Density-matrix bounds for methanethiol (CH₃SH) as its C–H1 and C–H3 bonds stretch, (8e, 8o)

The model geometry is Cs, with these bond lengths in Å: C–S 1.81; C–H1, C–H3 1.09; C–H2 1.09; S–H4 1.35. Angles: H2–C–S 106°, H1–C–S 112°, H4–S–C 97°. Dihedrals: H1–C–S–H4 62°, H2–C–S–H4 180°. From there C–H1 and C–H3 are set to r = 0.9, 1.09, 1.3, 1.6, 1.9, 2.2 and 2.7 Å, the pieces moving rigidly. At each point H is the Coulomb Hamiltonian of 8 electrons in the 8 natural orbitals of a ¹A′ CASSCF/cc-pVDZ solution, with 9 inner orbitals (7 a′, 2 a″) kept full. This finite model is defined by its integrals in double precision, and its lower bounds say nothing about the continuum.

Orbitals at 1.09 Å (Cs labels; main atomic weights):
1 (a′): σ(C–H); C 2s 38%, H1/H3 1s 30%, H2 1s 16%
2 (a′): σ(C–H2, S–H4); C 2p 44%, H2 1s 18%, S 3p 17%
3 (a″): σ(C–H1, C–H3); C 2p 55%, H1/H3 1s 44%
4 (a′): σ(S–H4); S 3p 38%, H4 1s 33%
5 (a′): σ*(S–H4); H4 1s 49%, S 3p 36%
6 (a′): σ*(C–H2); C 2p 36%, H2 1s 28%
7 (a″): σ*(C–H1, C–H3); H1/H3 1s 53%, C 2p 38%
8 (a′): σ*(C–H); C 2s 36%, H1/H3 1s 29%, H2 1s 22%

E(r) is H's lowest singlet eigenvalue, in millihartree (mEh) from −437.725 hartree. The correlation energy will mean its depth below the restricted Hartree–Fock solution of H that is reached from Φ, the closed-shell determinant of these orbitals with most weight in that state. How do the lower bounds hold up along this path, and do MP2 or coupled cluster fall below them?

Energy bounds are rounded outwards (lower ones down, upper ones up), and MP2, CCSD and CCSD(T) energies towards E. The bounds' gaps, and the percentages that follow, come from the printed numbers.

⟨H⟩ is linear in the one- and two-electron density matrices (the moments), so its minimum under conditions that every state obeys is a lower bound, here certified in interval arithmetic. The minimizing moments are called the optimum. With annihilators a, occupations n = a†a and their total N, ⟨B†B⟩ ≥ 0 for any linear combination B of monomials aa (D), a†a† (Q) or a†a (G). For aaa (T1) or a†aa (T2), the three-electron terms cancel in ⟨B†B + BB†⟩ ≥ 0. The moments are spin-invariant, and obey the sum rules ⟨X(N − 8)⟩ = ⟨XS_z⟩ = 0 for X = 1 or a†a.

Full CI gives the trial state Ψ (¹A′), which is numerically exact, so the gaps below are the lower bounds' own slack.
r | natural occupations | weight of Φ | correlation energy | E ≤
0.9 Å | 1.99 1.99 1.98 1.98 0.02 0.02 0.01 0.01 | 0.97 | 62.9 | 7.598
1.09 Å | 1.98 1.98 1.98 1.98 0.02 0.02 0.02 0.02 | 0.96 | 72.7 | −72.259
1.3 Å | 1.98 1.98 1.97 1.96 0.04 0.03 0.02 0.02 | 0.94 | 85.8 | −43.121
1.6 Å | 1.98 1.98 1.93 1.91 0.09 0.07 0.02 0.02 | 0.90 | 110 | 48.306
1.9 Å | 1.98 1.98 1.85 1.81 0.19 0.14 0.02 0.02 | 0.82 | 143 | 130.527
2.2 Å | 1.98 1.98 1.74 1.65 0.37 0.24 0.02 0.02 | 0.70 | 184 | 185.911
2.7 Å | 1.98 1.98 1.92 1.07 0.93 0.07 0.02 0.02 | 0.50 | 264 | 225.340

Lower bounds, with each gap as a share of the correlation energy:
r | DQ | DQG | DQG+T1 | DQG+T1+T2
0.9 Å | −146.2 (245%) | 4.45 (5.0%) | 7.064 (0.85%) | 7.548 (0.079%)
1.09 Å | −249.9 (244%) | −76.42 (5.7%) | −73.017 (1.0%) | −72.342 (0.11%)
1.3 Å | −247 (238%) | −48.44 (6.2%) | −44.224 (1.3%) | −43.251 (0.15%)
1.6 Å | −191 (218%) | 41.39 (6.3%) | 46.540 (1.6%) | 48.095 (0.19%)
1.9 Å | −149 (195%) | 121.90 (6.0%) | 128.20 (1.6%) | 130.256 (0.19%)
2.2 Å | −159 (187%) | 176.33 (5.2%) | 183.50 (1.3%) | 185.625 (0.16%)
2.7 Å | −177 (152%) | 220.16 (2.0%) | 224.376 (0.37%) | 225.246 (0.036%)
mean seconds | 0.1 | 0.2 | 0.5 | 3.9

Next is the DQG optimum, uncertified. An eigenvalue is the least value of a condition's mean square over B with coefficients of norm 1 (– if above −10⁻⁵).
r | DQG gap | largest difference from Ψ's occupations | T1 eigenvalue | T2 eigenvalue | gap closed by T1
0.9 Å | 3.148 | 0.0014 | −0.0025 | −0.0050 | 83%
1.09 Å | 4.161 | 0.0027 | −0.0033 | −0.0055 | 82%
1.3 Å | 5.319 | 0.0047 | −0.0050 | −0.0072 | 79%
1.6 Å | 6.916 | 0.0084 | −0.0089 | −0.013 | 74%
1.9 Å | 8.627 | 0.0098 | −0.014 | −0.022 | 73%
2.2 Å | 9.581 | 0.012 | −0.022 | −0.035 | 75%
2.7 Å | 5.18 | 0.026 | −0.011 | −0.017 | 81%

At 1.09 Å, Ψ has the leading weights |22220000⟩ 0.960, |22202000⟩ 0.0066, |12120011⟩ 0.0045 (digits are occupations of that point's natural orbitals, in order). The DQG optimum violates T1, for example on orbitals 1 [σ(C–H)], 3 [σ(C–H1, C–H3)], 6 [σ*(C–H2)], 7 [σ*(C–H1, C–H3)] and 8 [σ*(C–H)]. Take B₁ = a₈↑a₆↑a₃↑ and B₂ = a₇↑a₆↑a₁↑ (braces are anticommutators).
rounded mean of | Ψ | DQG
{B₁†, B₁} = n₃↑n₆↑n₈↑ + (1−n₃↑)(1−n₆↑)(1−n₈↑) = 1 − n₃↑ − n₆↑ − n₈↑ + n₃↑n₆↑ + n₃↑n₈↑ + n₆↑n₈↑ | 0.0075 | 0.0081
{B₂†, B₂} = n₁↑n₆↑n₇↑ + (1−n₁↑)(1−n₆↑)(1−n₇↑) | 0.0054 | 0.0042
{B₁†, B₂} = [n₆↑ + (1−n₆↑)]a†₃↑a†₈↑a₇↑a₁↑ = a†₃↑a†₈↑a₇↑a₁↑ | 0.0058 | 0.0064
In the last column the cross term's size exceeds the Cauchy–Schwarz limit √(0.0081×0.0042) = 0.0058. For B = 2B₁ − 3B₂, ⟨B†B + BB†⟩ = 4×0.0081 + 9×0.0042 − 12×0.0064 = −0.0066, against 0.0090 in Ψ. Alone, this 2×2 block gives E ≥ −76.38, closing 1.0% of the gap.

That optimum also violates T2, for example on orbitals 2 [σ(C–H2, S–H4)], 4 [σ(S–H4)], 5 [σ*(S–H4)] and 7 [σ*(C–H1, C–H3)]. Take B₁ = a†₇↓a₅↓a₂↑ and B₂ = a†₇↓a₅↓a₄↑.
rounded mean of | Ψ | DQG
{B₁†, B₁} = n₂↑n₅↓(1−n₇↓) + (1−n₂↑)(1−n₅↓)n₇↓ = n₇↓ + n₂↑n₅↓ − n₂↑n₇↓ − n₅↓n₇↓ | 0.0101 | 0.0088
{B₂†, B₂} = n₄↑n₅↓(1−n₇↓) + (1−n₄↑)(1−n₅↓)n₇↓ | 0.0032 | 0.0005
{B₁†, B₂} = [n₅↓(1−n₇↓) − (1−n₅↓)n₇↓]a†₂↑a₄↑ = (n₅↓ − n₇↓)a†₂↑a₄↑ | −0.0052 | −0.0033
In the last column the cross term's size exceeds the Cauchy–Schwarz limit √(0.0088×0.0005) = 0.0021. For B = B₁ + 2B₂, ⟨B†B + BB†⟩ = 0.0088 + 4×0.0005 − 4×0.0033 = −0.0024, against 0.0021 in Ψ. Alone, this 2×2 block gains next to nothing.

At 2.2 Å, where the DQG gap is largest in mEh, Ψ has the leading weights |22220000⟩ 0.701, |22111100⟩ 0.114, |22202000⟩ 0.060. The DQG optimum violates T1, for example on orbitals 3, 4 [σ(C–H1, C–H3)] and 5 [σ*(C–H1, C–H3)]. Take B₁ = a₄↓a₄↑a₃↑ and B₂ = a₅↓a₅↑a₃↑.
rounded mean of | Ψ | DQG
{B₁†, B₁} = n₃↑n₄↑n₄↓ + (1−n₃↑)(1−n₄↑)(1−n₄↓) = 1 − n₃↑ − n₄↑ − n₄↓ + n₃↑n₄↑ + n₃↑n₄↓ + n₄↑n₄↓ | 0.735 | 0.734
{B₂†, B₂} = n₃↑n₅↑n₅↓ + (1−n₃↑)(1−n₅↑)(1−n₅↓) | 0.067 | 0.049
{B₁†, B₂} = [n₃↑ + (1−n₃↑)]a†₄↑a†₄↓a₅↓a₅↑ = a†₄↑a†₄↓a₅↓a₅↑ | −0.219 | −0.214
In the last column the cross term's size exceeds the Cauchy–Schwarz limit √(0.734×0.049) = 0.190. For B = B₁ + 3B₂, ⟨B†B + BB†⟩ = 0.734 + 9×0.049 − 6×0.214 = −0.109, against 0.024 in Ψ. Alone, this 2×2 block gives E ≥ 176.53, closing 2.1% of the gap.

That optimum also violates T2, for example on orbitals 3, 4 [σ(C–H1, C–H3)] and 5 [σ*(C–H1, C–H3)]. Take B₁ = a†₅↓a₄↑a₃↑ and B₂ = a†₄↓a₅↑a₃↑.
rounded mean of | Ψ | DQG
{B₁†, B₁} = n₃↑n₄↑(1−n₅↓) + (1−n₃↑)(1−n₄↑)n₅↓ = n₅↓ + n₃↑n₄↑ − n₃↑n₅↓ − n₄↑n₅↓ | 0.735 | 0.735
{B₂†, B₂} = n₃↑(1−n₄↓)n₅↑ + (1−n₃↑)n₄↓(1−n₅↑) | 0.067 | 0.055
{B₁†, B₂} = −[n₃↑ + (1−n₃↑)]a†₄↑a†₄↓a₅↓a₅↑ = −a†₄↑a†₄↓a₅↓a₅↑ | 0.219 | 0.214
In the last column the cross term's size exceeds the Cauchy–Schwarz limit √(0.735×0.055) = 0.201. For B = B₁ − 3B₂, ⟨B†B + BB†⟩ = 0.735 + 9×0.055 − 6×0.214 = −0.054, against 0.024 in Ψ. Alone, this 2×2 block gives E ≥ 176.41, closing 0.8% of the gap.

At 2.7 Å, Ψ has the leading weights |22220000⟩ 0.501, |22202000⟩ 0.433, |22111100⟩ 0.015. The DQG optimum violates T1, for example on orbitals 1 [σ(C–H2)], 3 [on C], 6 [C 2p] and 8 [σ*(C–H2)]. Take B₁ = a₈↓a₆↑a₃↑ and B₂ = a₈↓a₆↑a₁↑.
rounded mean of | Ψ | DQG
{B₁†, B₁} = n₃↑n₆↑n₈↓ + (1−n₃↑)(1−n₆↑)(1−n₈↓) = 1 − n₃↑ − n₆↑ − n₈↓ + n₃↑n₆↑ + n₃↑n₈↓ + n₆↑n₈↓ | 0.0059 | 0.0110
{B₂†, B₂} = n₁↑n₆↑n₈↓ + (1−n₁↑)(1−n₆↑)(1−n₈↓) | 0.0015 | −0.0004
{B₁†, B₂} = [n₆↑n₈↓ − (1−n₆↑)(1−n₈↓)]a†₃↑a₁↑ = −(1 − n₆↑ − n₈↓)a†₃↑a₁↑ | −0.0003 | −0.0048
The last column's −0.0004 for B₂ is already impossible, and the cross term makes it worse. For B = B₁ + 2B₂, ⟨B†B + BB†⟩ = 0.0110 − 4×0.0004 − 4×0.0048 = −0.0098, against 0.0107 in Ψ. Alone, this 2×2 block, the better of two tried, gives E ≥ 220.20, closing 0.8% of the gap.

MP2, CCSD (iterated from the CISD amplitudes) and CCSD(T) are floating-point values for the same H, on the restricted Hartree–Fock solution that Φ relaxes to. A value below a lower bound is marked with the first rung that shows it. Unmarked values lie above E.
r | HOMO–LUMO gap (hartree) | MP2 | CCSD | CCSD(T)
0.9 Å | 1.02 | 24.2 | 7.693 | 7.642
1.09 Å | 1.01 | −52.2 | −72.089 | −72.189
1.3 Å | 0.94 | −17.6 | −42.81 | −42.996
1.6 Å | 0.66 | 85.3 | 49.07 | 48.60
1.9 Å | 0.46 | 184.9 | 132.7 | 131.24
2.2 Å | 0.33 | 264.1 | 192.1 | 187.46
2.7 Å | 0.16 | 313.1 | 223.2 < DQG+T1 | 221.8 < DQG+T1
CCSD is below this H's exact energy at 2.7 Å, by at least 225.246 − 223.2 = 2.046 mEh (0.78% of the correlation energy). CCSD(T) is below this H's exact energy at 2.7 Å, by at least 225.246 − 221.8 = 3.446 mEh (1.3% of the correlation energy).

One point's lower bound and another's upper bound enclose E(2.7 Å) − E(1.09 Å), which the trial energies put at 297.599.
conditions | at least | at most | width over that
DQG | 220.16 − (−72.259) = 292.419 | 225.340 − (−76.42) = 301.76 | 3.1%
DQG+T1 | 224.376 − (−72.259) = 296.635 | 225.340 − (−73.017) = 298.357 | 0.58%
DQG+T1+T2 | 225.246 − (−72.259) = 297.505 | 225.340 − (−72.342) = 297.682 | 0.059%
DQG proves that 1.09 Å is the lowest of these points in this orbital space, whereas DQ cannot rule out 0.9 Å, 1.3 Å, 1.6 Å, 1.9 Å, 2.2 Å or 2.7 Å.